Grand potential of free fermions on the prismatic pentagonal lattice at T = 1/4

The infinite prismatic pentagonal lattice has sites A, B and C in each cell (r₁,r₂). The bonds are A–B, A–B(−1,0), A–C(0,−1), B–C, C–C(1,0) and their translates, where a bare letter means cell 0. Spinless fermions hop with the one-particle matrix h, whose elements are −1 on every bond, with site energies 2 measured from the chemical potential. With Boltzmann's constant 1, bound W = 1 − T ln 2 − Ω, where Ω is the grand potential per site.

Bounds are rounded outwards (lower ones down, upper ones up), and the gaps between them come from the printed numbers.

Over h's eigenvalues ε, Ω = ⟨ε⟩/2 − T⟨ln 2cosh(ε/2T)⟩. So W is the mean of g(x) = (1/4) ln cosh(2√x) over the spectrum of x = h². As a sum of T ln(1 + x/ν²) over Matsubara frequencies ν, g has derivatives of alternating sign. The absolute entries of h map the site weights (2, 2, 3) to (11, 11, 16), at most 11/2 times as much, so x ≤ 121/4.

Summing the squares in a row of hᵏ gives the diagonal of h²ᵏ.
At A and B, h²: 2² + 3×1² = 7; h⁴: 7² + 3×4² + 7×1² = 104; h⁶: 26² + 18² + 2×17² + 6² + 6×5² + 12×1² = 1776; h⁸: 104² + 78² + 2×70² + 32² + 2×25² + 2×24² + 2×23² + 6×7² + 6×6² + 3×2² + 14×1² = 31720.
At C, h²: 2² + 4×1² = 8; h⁴: 8² + 4×4² + 10×1² = 138; h⁶: 32² + 2×19² + 2×18² + 2×6² + 8×5² + 14×1² = 2680; h⁸: 138² + 2×86² + 2×78² + 2×34² + 4×25² + 4×24² + 2×8² + 4×7² + 8×6² + 4×2² + 14×1² = 53762.

For k = 0, 1, …, the moments mₖ = ⟨xᵏ⟩ begin 1, 22/3, 346/3, 6232/3, 117202/3, 2255932/3, 44163328/3, 292261828. The means of (121/4 − x)xᵏ begin 275/12, 213/2, 2823/2, 23772, 859619/2, 8026205.

A Gauss, Radau or Lobatto rule replaces the spectrum by a few weighted nodes with the same moments up to order K, fixing none, one or both ends of x's range as nodes. The others are the roots of a polynomial that is orthogonal under the weight which vanishes at those ends. The rule integrates a Hermite interpolant of g, whose remainder has one sign, so rules with a node at 0 give lower bounds and the others upper bounds.
K = 1: Lobatto gives (25/33) g(0) + (8/33) g(121/4), so W ≥ 0.624.
   Gauss gives g(22/3), so W ≤ 1.181.
K = 2: Radau gives (277/519) g(0) + (242/519) g(173/11), so W ≥ 0.843.
   Radau gives 0.89509 g(1278/275) + 0.104913 g(121/4) ≈ 0.80973 + 0.27033, so W ≤ 1.081.
K = 3: Lobatto gives 0.4919 g(0) + 0.4728 g(941/71) + 0.03528 g(121/4) ≈ 0 + 0.7787 + 0.0909, so W ≥ 0.869.
   Gauss, from the roots of 277x² − 5542x + 8694, gives 0.6611 g(1.716) + 0.3389 g(18.29) ≈ 0.3193 + 0.6660, so W ≤ 0.986.
K = 4: Radau, from the roots of 161x² − 3909x + 15871, gives 0.3638 g(0) + 0.3460 g(5.154) + 0.2902 g(19.13) ≈ 0 + 0.333 + 0.584, so W ≥ 0.917.
   Radau, from the roots of 168037x² − 3155602x + 4315086, gives 0.6373 g(1.485) + 0.35383 g(17.294) + 0.008851 g(121/4) ≈ 0.2791 + 0.6744 + 0.0228, so W ≤ 0.977.
K = 5: Lobatto, from the roots of 719181x² − 16294045x + 55424167, gives 0.3280 g(0) + 0.3581 g(4.168) + 0.3107 g(18.49) + 0.003173 g(121/4) ≈ 0 + 0.3035 + 0.6142 + 0.0082, so W ≥ 0.925.
   Gauss, from the roots of 155889x³ − 4923448x² + 38146201x − 35734554, gives 0.5747 g(1.083) + 0.1880 g(10.68) + 0.2373 g(19.82) ≈ 0.202 + 0.275 + 0.487, so W ≤ 0.964.

Gaps are relative to the last row's midpoint, W ≈ 0.947, and some odd K are skipped.
K | W ≥ | W ≤ | gap/W
6 | 0.936 | 0.960 | 2.5%
7 | 0.938 | 0.954 | 1.7%
8 | 0.9430 | 0.9520 | 0.95%
10 | 0.9456 | 0.9496 | 0.42%
12 | 0.9465 | 0.9483 | 0.19%
14 | 0.94696 | 0.94773 | 0.081%
16 | 0.94714 | 0.94750 | 0.038%
18 | 0.94724 | 0.94741 | 0.018%
20 | 0.947280 | 0.947356 | 0.0080%
These rules and 20 exact moments took 0.2 s. The high-temperature series begins 11/3 − 346/9 + 99712/135 − 15939472/945 ≈ −16163, with growing terms. At K = 8, knowing only x ≤ 121/2 gives W ≤ 0.9526, and having no ceiling W ≤ 0.9531, which multiply the gap by 1.1 and 1.1.

The derivatives of ½√x tanh(√x/2T) and of √x alternate too. At K = 20, the first gives the energy −0.09142 ≤ ⟨H − μN⟩ ≤ −0.09088 per site, hence for the entropy s = (⟨H − μN⟩ − Ω)/T, 0.1165 ≤ s ≤ 0.1191. The second gives −0.1090 ≤ Ω ≤ −0.1008 at T = 0.